A donor with mass ratio 0.1, m = 1, odd in z: a lower bound from the local energy, built term by term

An electron moves at distance r from a charge 1 fixed at the origin, and at distance ρ from the z axis. Its mass is 0.1 along z and 1 across, so throughout, the z terms of ∇² and of products of gradients are divided by 0.1. E is the lowest level with angular momentum 1 about the z axis that is odd in z. In the crystal's effective atomic units
  H = −∇²/2 + V, with V = −1/r.
A large variational calculation gives E ≈ −0.0160289 (computed), and the continuum for this symmetry starts at 0. The task is to prove a lower bound without a basis set.

The configurations are 0 ≤ ρ ≤ r. The lowest state is unique and has no nodes beyond those that its symmetry forces, so it is χ times a function of r and ρ, where χ = (x + iy)z. As ∇²χ = 0, ∇²(χf) = χΔf, where Δf = ∇²f + 2∇χ·∇f/χ. Then
  |∇r|² = 10 − 9ρ²/r², |∇ρ|² = 1, ∇r·∇ρ = ρ/r, Δr = 24/r + 9ρ²/r³, Δρ = 3/ρ.

The local energy of φ = χ exp(−S) is
  W = Hφ/φ = V + ΔS/2 − |∇S|²/2.
For any state ψ of this form, integration by parts gives ⟨ψ|H − W|ψ⟩ = ∫|∇ψ − ψ∇φ/φ|²/2 ≥ 0, so E ≥ inf W (Barta's inequality). Here S must be finite inside the region. It may have cusps, but no kink across a surface, which would add a delta function to W. W is concave in the coefficients of S, so optimizing them is a convex problem with one constraint for each configuration, and only a few constraints are active. Adding a multiple of f to S changes W at the rate Δf/2 − ∇S·∇f. It can raise the best bound by at most its coefficient times the sum of these rates, weighted by the active constraints' Lagrange multipliers. Limits are for ε → 0⁺. Where W diverges, the constraint is that its leading coefficient is not negative, and the rates are those of that coefficient. The rates use the printed coefficients. Multipliers and optimized values are only computed. The multipliers add up to 1, apart from those where W diverges, and negligible ones are left out. “Proved” means that W ≥ the bound, with its denominators cleared, was verified rigorously for all configurations by Bernstein subdivision. Proved bounds are rounded down, and the gaps and their percentages come from the bounds and E as printed.

Start with S = αr, for which
  W = (12α − 1)/r + 9αρ²/(2r³) − 5α² + 9α²ρ²/(2r²).
With α = 0.084, E ≥ −0.0353 is proved, which leaves a gap of 0.019 to the computed E.
At the optimum, the active constraints are:
  (1) r = 50, ρ = 0 (along the axis): W = −5α² + 6α/25 − 1/50, multiplier 1
  (2) r = ε, ρ = 0 (at the origin, along the axis): εW → 12α − 1, multiplier 0.049
Constraint (1) lies on ρ = 0, where
  W = (12α − 1)/r − 5α².

Each new term comes from a scan of simple ones, with constants sized from the variational wave function. Every candidate in turn is added, with all the coefficients roughly optimized, and one is picked by how much of the gap it closes, with a penalty for a long Δf. The other candidates shown are sampled afterwards, favouring those that gain, but leaving out any that beat it or nearly tie. Pairs of the candidates shown are tried too, though some may be skipped. A pair is kept only if it looks clearly better than those tried that include the term picked and have no tiny coefficient. The search also tries dropping a term that it added earlier, or changing any constant in it. These tries are reported only when they are adopted.

Round 1. About 55 candidates are tried for a term βf, including these:
  f = ρ³/(10 + r)², Δf = 15ρ/(10 + r)² − 60ρ³/(r(10 + r)³) − 18ρ⁵/(r³(10 + r)³) − 54ρ⁵/(r²(10 + r)⁴) + 60ρ³/(10 + r)⁴.
  f = ln(50 + ρ), Δf = 3/(ρ(50 + ρ)) − 1/(50 + ρ)². It makes εW → 3β/100 at r = 50 + ε, ρ = ε, so β ≥ 0.
  f = ρ²/(10 + r), Δf = 8/(10 + r) − 28ρ²/(r(10 + r)²) − 9ρ⁴/(r³(10 + r)²) − 18ρ⁴/(r²(10 + r)³) + 20ρ²/(10 + r)³.
  f = ln(5 + ρ), Δf = 3/(ρ(5 + ρ)) − 1/(5 + ρ)². It makes εW → 3β/10 at r = 50 + ε, ρ = ε, so β ≥ 0.
With all the coefficients optimized again:
  f | rates at (1), (2) | weighted sum | best β | bound
  ρ³/(10 + r)² | 0, 0 | 0 | no gain (meaning under about 1% of what is left to gain)
  ln(50 + ρ) | +∞, +∞ | +∞ | 5.1 | −0.0192
  ρ²/(10 + r) | 0.067, 0 | 0.067 | no gain
  ln(5 + ρ) | +∞, +∞ | +∞ | 1.3 | −0.0209
Keep ln(50 + ρ), so that S = αr + β ln(50 + ρ).
With β = 5 and α = 0.058, E ≥ −0.0192 is proved, which leaves a gap of 0.0032.
At the optimum, the active constraint is:
  (1) r = 26.4, ρ = 12.8 (at 29° to the axis): multiplier 1

Round 2. About 55 candidates are tried for a term γf, including these:
  f = ρ²/(30 + r), Δf = 8/(30 + r) − 28ρ²/(r(30 + r)²) − 9ρ⁴/(r³(30 + r)²) − 18ρ⁴/(r²(30 + r)³) + 20ρ²/(30 + r)³.
  f = ρ⁴/(10 + r)³, Δf = 24ρ²/(10 + r)³ − 96ρ⁴/(r(10 + r)⁴) − 27ρ⁶/(r³(10 + r)⁴) − 108ρ⁶/(r²(10 + r)⁵) + 120ρ⁴/(10 + r)⁵.
  f = ρ, Δf = 3/ρ.
  f = ρ², Δf = 8. It makes ε²W → −2γ² at r = 1/ε, ρ = 1/ε, so γ = 0.
With all the coefficients optimized again:
  f | rate at (1) | best γ | bound
  ρ²/(30 + r) | 0.025 | 0.067 | −0.0177
  ρ⁴/(10 + r)³ | 0.035 | 0.023 | −0.0184
  ρ | 0.0094 | 0.063 | −0.0187
Keep ρ²/(30 + r), so that S = αr + β ln(50 + ρ) + γρ²/(30 + r).
With γ = 0.067, β = 3.9 and α = 0.05911, E ≥ −0.01774 is proved, which leaves a gap of 0.0017.
At the optimum, the active constraints are:
  (1) r = 26.6, ρ = 14.4 (at 33° to the axis): multiplier 0.7
  (2) r = 560, ρ = 60 (at 6° to the axis): multiplier 0.27
  (3) r = 50, ρ = 50 (perpendicular to the axis): multiplier 0.03
  (4) r = 1.7ε, ρ = ε (at the origin, at 36° to the axis): εW → 39180α/4913 + 0.03β − 10/17, multiplier 0.014
Constraint (3) lies on r = ρ, where
  W = (33α − 2)/(2ρ) + 4γ/(30 + ρ) − 37γρ/(2(30 + ρ)²) + γρ²/(30 + ρ)³ + 3β/(2ρ(50 + ρ)) − β/(2(50 + ρ)²) − (α + 2γρ/(30 + ρ) − γρ²/(30 + ρ)² + β/(50 + ρ))²/2.

Round 3. About 55 candidates are tried for a term δf, including these:
  f = ρ²/r, Δf = 8/r − 8ρ²/r³ − 27ρ⁴/r⁵.
  f = ρ²/(10 + r).
  f = r², Δf = 68. It makes ε²W → −20δ² at r = 1/ε + 50, ρ = 50, so δ = 0.
  f = r²/(100 + r), Δf = 68/(100 + r) − 64r/(100 + r)² + 27ρ²/(r(100 + r)²) + 20r²/(100 + r)³ − 18ρ²/(100 + r)³.
With all the coefficients optimized again:
  f | rates at (1), (2), (3), (4) | weighted sum | best δ | bound
  ρ²/r | 0.061, 0.0019, −0.43, 0.59 | 0.039 | 0.0059 | −0.01756
  ρ²/(10 + r) | 0.024, 0.0017, −0.33, 0 | 0.0074 | 0.017 | −0.01761
  r²/(100 + r) | 0.054, −0.55, 0.10, 0 | −0.11 | −0.0030 | −0.01752
Keep r²/(100 + r), so that S = αr + β ln(50 + ρ) + γρ²/(30 + r) + δr²/(100 + r).
With δ = −0.003, γ = 0.071, β = 3.2 and α = 0.062, E ≥ −0.01755 is proved, which leaves a gap of 0.0015.
At the optimum, the active constraints are:
  (1) r = 28.7, ρ = 13.5 (at 28° to the axis): multiplier 0.86
  (2) r = 53, ρ = 53 (perpendicular to the axis): multiplier 0.09
  (3) r = 1080, ρ = 80 (at 4° to the axis): multiplier 0.05
  (4) r = 1.8ε, ρ = ε (at the origin, at 34° to the axis): εW → 1205α/162 + 0.03β − 5/9, multiplier 0.0066

Round 4. About 50 candidates are tried for a term ηf, including these:
  f = ρ²/(10 + r).
  f = r/(1000 + ρ²), Δf = 24/(r(1000 + ρ²)) + 9ρ²/(r³(1000 + ρ²)) − 8r/(1000 + ρ²)² − 4ρ²/(r(1000 + ρ²)²) + 8rρ²/(1000 + ρ²)³. It makes ε²W → −η²/30012500000 at r = 1/ε + 50, ρ = 50, so η = 0.
  f = ln(5 + ρ).
  f = ρ²/(r(30 + r)), Δf = 8/(r(30 + r)) − 8ρ²/(r³(30 + r)) − 27ρ⁴/(r⁵(30 + r)) − 8ρ²/(r²(30 + r)²) − 27ρ⁴/(r⁴(30 + r)²) + 20ρ²/(r(30 + r)³) − 18ρ⁴/(r³(30 + r)³).
  f = ρ⁴/(30 + r)³, Δf = 24ρ²/(30 + r)³ − 96ρ⁴/(r(30 + r)⁴) − 27ρ⁶/(r³(30 + r)⁴) − 108ρ⁶/(r²(30 + r)⁵) + 120ρ⁴/(30 + r)⁵.
  f = ρ⁴/(r³(10 + r)), Δf = 24ρ²/(r³(10 + r)) + 24ρ⁴/(r⁵(10 + r)) − 135ρ⁶/(r⁷(10 + r)) + 28ρ⁴/(r⁴(10 + r)²) − 63ρ⁶/(r⁶(10 + r)²) + 20ρ⁴/(r³(10 + r)³) − 18ρ⁶/(r⁵(10 + r)³).
With all the coefficients optimized again:
  f | rates at (1), (2), (3), (4) | weighted sum | best η | bound
  ρ²/(10 + r) | 0.049, −0.32, 0.0011, 0 | 0.013 | 0.031 | −0.01729
  ln(5 + ρ) | −0.0014, −0.0023, −0.00031, 0.3 | 0.00055 | no gain
  ρ²/(r(30 + r)) | 0.0023, −0.0062, 0.0000038, 0.027 | 0.0016 | 0.26 | −0.01722
  ρ⁴/(30 + r)³ | 0.0069, −0.21, 0.000045, 0 | −0.013 | −0.064 | −0.01705
  ρ⁴/(r³(10 + r)) | 0.0039, −0.018, 0.000000063, 0.16 | 0.0028 | 0.025 | −0.01746
Keep ρ⁴/(30 + r)³, so that S = αr + β ln(50 + ρ) + γρ²/(30 + r) + δr²/(100 + r) + ηρ⁴/(30 + r)³.
With η = −0.06, δ = −0.012, γ = 0.126, β = 1.6 and α = 0.0694, E ≥ −0.01707 is proved, which leaves a gap of 0.0010.
At the optimum, the active constraints are:
  (1) r = 32.6, ρ = 14.6 (at 27° to the axis): multiplier 0.79
  (2) r = 41.5, ρ = 32.8 (at 52° to the axis): multiplier 0.21
  (3) r = 1.7ε, ρ = 0.7ε (at the origin, at 24° to the axis): εW → 36885α/4913 + 3β/70 − 10/17, multiplier 0.0098

Round 5. Try other constants in the term ln(50 + ρ), written as ln(k + ρ):
  k = 10: −0.01689
  k = 20: −0.01694
  k = 100: −0.01710
  k = 300: −0.01714
Keep k = 10, so that S = αr + β ln(10 + ρ) + γρ²/(30 + r) + δr²/(100 + r) + ηρ⁴/(30 + r)³.
With η = −0.083, δ = −0.009, γ = 0.141, β = 0.4 and α = 0.06715, E ≥ −0.01691 is proved, which leaves a gap of 0.00088.
At the optimum, the active constraints are:
  (1) r = 23.5, ρ = 10.3 (at 26° to the axis): multiplier 0.61
  (2) r = 37, ρ = 29.3 (at 52° to the axis): multiplier 0.29
  (3) r = 1/ε² + 1/ε, ρ = 1/ε (far away, along the axis): W → −5α² − 10αδ − 5δ², multiplier 0.09
  (4) r = 1.1/ε, ρ = 1/ε (far away, at 65° to the axis): multiplier 0.01
  (5) r = 1.8ε, ρ = 0.8ε (at the origin, at 26° to the axis): εW → 580α/81 + 3β/16 − 5/9, multiplier 0.00035

Round 6. About 50 candidates are tried for a term ζf, including these:
  f = ρ⁴/(r³(10 + r)).
  f = ρ²/r.
  f = ρ³/(100 + r), Δf = 15ρ/(100 + r) − 30ρ³/(r(100 + r)²) − 9ρ⁵/(r³(100 + r)²) − 18ρ⁵/(r²(100 + r)³) + 20ρ³/(100 + r)³. It makes ε²W → −2ζ² at r = 1/ε, ρ = 1/ε, so ζ = 0.
  f = ρ²/(5000 + r²), Δf = 8/(5000 + r²) − 76ρ²/(5000 + r²)² + 80r²ρ²/(5000 + r²)³ − 72ρ⁴/(5000 + r²)³.
  f = ρ²/(20 + ρ), Δf = 8/(20 + ρ) − 7ρ/(20 + ρ)² + 2ρ²/(20 + ρ)³.
  f = rρ²/(500 + r²), Δf = 8r/(500 + r²) + 28ρ²/(r(500 + r²)) + 9ρ⁴/(r³(500 + r²)) − 116rρ²/(500 + r²)² + 36ρ⁴/(r(500 + r²)²) + 80r³ρ²/(500 + r²)³ − 72rρ⁴/(500 + r²)³.
With all the coefficients optimized again:
  f | rates at (1), (2), (3), (4), (5) | weighted sum | best ζ | bound
  ρ⁴/(r³(10 + r)) | 0.0045, −0.000046, 0, 0, 0.13 | 0.0028 | 0.024 | −0.01683
  ρ²/r | 0.13, −0.15, 0, 0.044, 1.5 | 0.037 | 0.0053 | −0.01675
  ρ²/(5000 + r²) | 0.00032, −0.00096, 0, 0, 0 | −0.000083 | −2.9 | −0.01676
  ρ²/(20 + ρ) | 0.042, −0.072, 0, −0.11, 0 | 0.0036 | no gain
  rρ²/(500 + r²) | 0.027, −0.12, 0, 0.044, 0 | −0.018 | −0.013 | −0.01666
Keep rρ²/(500 + r²), so that S = αr + β ln(10 + ρ) + γρ²/(30 + r) + δr²/(100 + r) + ηρ⁴/(30 + r)³ + ζrρ²/(500 + r²).
With ζ = −0.013, η = −0.083, δ = −0.01, γ = 0.158, β = 0.38 and α = 0.0677, E ≥ −0.0167 is proved, which leaves a gap of 0.00067.

In all, S = 0.0677r + 0.38 ln(10 + ρ) + 0.158ρ²/(30 + r) − 0.01r²/(100 + r) − 0.083ρ⁴/(30 + r)³ − 0.013rρ²/(500 + r²)
gives E ≥ −0.0167. The gap is 3.5% of the first one, and 4.2% of the binding energy. Optimized, all the terms give −0.01666, and leaving out one that was added earlier would give:
  without ln(10 + ρ): −0.0195
  without ρ²/(30 + r): −0.0192
  without r²/(100 + r): −0.01767
  without ρ⁴/(30 + r)³: −0.01747